Bosons at fillings 2/3, 2 and 30 of the lowest Landau level, with V₀ = 1, V₂ = 1 and V₆ = 0.1

Spinless bosons on the infinite plane are confined to the lowest Landau level, with ν particles per flux quantum. A pair with relative angular momentum m costs Vₘ, with V₀ = 1, V₂ = 1 and V₆ = 0.1, and all others zero. We bound e, the least energy per particle, in this projected model.

Bounds are rounded outwards: lower ones down, and upper ones (the trial states' energies) up. Gaps and percentages come from the printed numbers.

The guiding centres Rⱼ have a structure factor s = ⟨|Σⱼ exp(ik·Rⱼ)|²⟩/N ≥ 0, averaged over angles and without the mean density's peak. Write x = k² and [f] = ∫s f exp(−x/2) dx. A particle has on average aₘ = 2ν − 2(−1)ᵐ + [Lₘ] ≥ 0 partners of relative angular momentum m, with Laguerre's Lₘ(x). The statistics make aₘ = 0 for odd m. With U = L₀ + L₂ + 0.1L₆ = 21/10 − (13/5)x + (5/4)x² − (1/3)x³ + (1/16)x⁴ − (1/200)x⁵ + (1/7200)x⁶, e = ½ΣVₘaₘ = 2.1ν − 2.1 + [U]/2. Since s ≥ 0, any W ≤ U has [W] ≤ [U]. A certificate is a W whose moment the constraints bound from below. Interval arithmetic proves each inequality for all x > 0.

ν = 2/3.
W = −0.466L₁ + 0.692L₂ − 0.104L₃ + 0.021L₅ + 0.111L₆ + 0.003L₇ = 0.257 − 1.398x + 2.318x²/2 − 2.431x³/6 + 1.875x⁴/24 − 0.75x⁵/120 + 0.132x⁶/720 − 0.003x⁷/5040 ≤ U

x | 0.5 | 1 | 2 | 2.9 | 4 | 7 | 10 | 13.7
U | 1.075 | 0.474 | 0.082 | 0.420 | 1.816 | 13.18 | 31.66 | 50.92
W | −0.198 | −0.315 | −0.083 | 0.420 | 1.620 | 11.90 | 30.64 | 50.86

So [W] = 2.698 − 0.514ν + 0.692a₂ + 0.111a₆, and e ≥ −0.7 + 3533/3000 = 1433/3000.

ν = 2.
W = −0.33L₁ + 0.27L₂ − 0.08L₃ − 0.05L₅ = −0.19 + 0.28x − 0.47x²/2 + 0.58x³/6 − 0.25x⁴/24 + 0.05x⁵/120 ≤ U

x | 0.5 | 1 | 2.4 | 4 | 7 | 10 | 15.4
U | 1.075 | 0.474 | 0.154 | 1.816 | 13.18 | 31.66 | 78.18
W | −0.097 | −0.058 | 0.152 | 1.117 | 5.404 | 13.28 | 76.46

So [W] = 1.46 + 0.38ν + 0.27a₂, and e ≥ 2.1 + 1.11 = 3.21.

ν = 30.
W = −0.1L₁ − 0.1L₅ = −0.2 + 0.6x − x²/2 + x³/6 − 0.5x⁴/24 + 0.1x⁵/120 ≤ U

x | 0.5 | 1 | 1.9 | 4 | 7 | 10 | 17
U | 1.075 | 0.474 | 0.083 | 1.816 | 13.18 | 31.66 | 155
W | −0.005 | 0.047 | 0.027 | 0.387 | 0.652 | −2.533 | 128

So [W] = 0.4 + 0.4ν, and e ≥ 60.9 + 6.2 = 67.1.

From above, a condensate with one vortex in each cell of area 2π has e = νΣU(G²) exp(−G²/2), over all reciprocal vectors. The triangular lattice's first shells, of six each, have G² = 4π/√3 times 1, 3 and 4, where U = 14.65, 1470 and 17210. The table sums all shells, unrounded, and its rectangular lattice is the best of 93 shapes tried. Laughlin's 1/p state has aₘ = 0 for m < p, so its energy is at most the largest that the constraints then allow.

State | ν = 2/3 | ν = 2 | ν = 30
triangular vortex lattice | 3.11 | 9.31 | 139.7
square vortex lattice | 2.78 | 8.34 | 125.1
rectangular vortex lattice, sides 1 : √4.75 | 1.93 | 5.77 | 86.5
domains of Laughlin's 1/2 and a vortex lattice | 2.33 (lattice at ν = 3/4) | 6.36 (lattice at ν = 9/4) | –

Optimized lower bounds follow, first from the pair constraints up to a given m, and last with one group of them left out.

Constraints | ν = 2/3 | ν = 2 | ν = 30 | Time
m ≤ 6 | 0.46 | 3.23 | 70.0 | 0.02 s
m ≤ 7 | 0.48 | 3.23 | 70.0 | 0.02 s
m ≤ 11 | 0.53 | 3.74 | 73.3 | 0.03 s
m ≤ 15 | 0.56 | 3.77 | 73.5 | 0.04 s
m ≤ 19 | 0.57 | 3.78 | 73.6 | 0.05 s
m ≤ 19 without the statistics' zeros | 0 | 2.09 | 60.8 | –
m ≤ 19 without aₘ ≥ 0 | −0.04 | 3.28 | 73.1 | –

With gaps relative to the best trial energy:
At ν = 2/3, 0.57 ≤ e ≤ 1.93 (70%).
At ν = 2, 3.78 ≤ e ≤ 5.77 (34%).
At ν = 30, 73.6 ≤ e ≤ 86.5 (15%).

The first amplitudes at the relaxations' optima are uncertified, and 0 means under 0.0005.

m | 0 | 2 | 4 | 6
ν = 2/3: aₘ with pair constraints | 1.06 | 0 | 7.85 | 0.78
in the best trial state | 1.98 | 1.66 | 4.83 | 2.07
ν = 2: aₘ with pair constraints | 6.38 | 0 | 15.30 | 11.88
in the best trial state | 5.93 | 4.97 | 14.50 | 6.20
ν = 30: aₘ with pair constraints | 125.57 | 0 | 144.58 | 216.58
in the best trial state | 88.95 | 74.61 | 217.56 | 93.06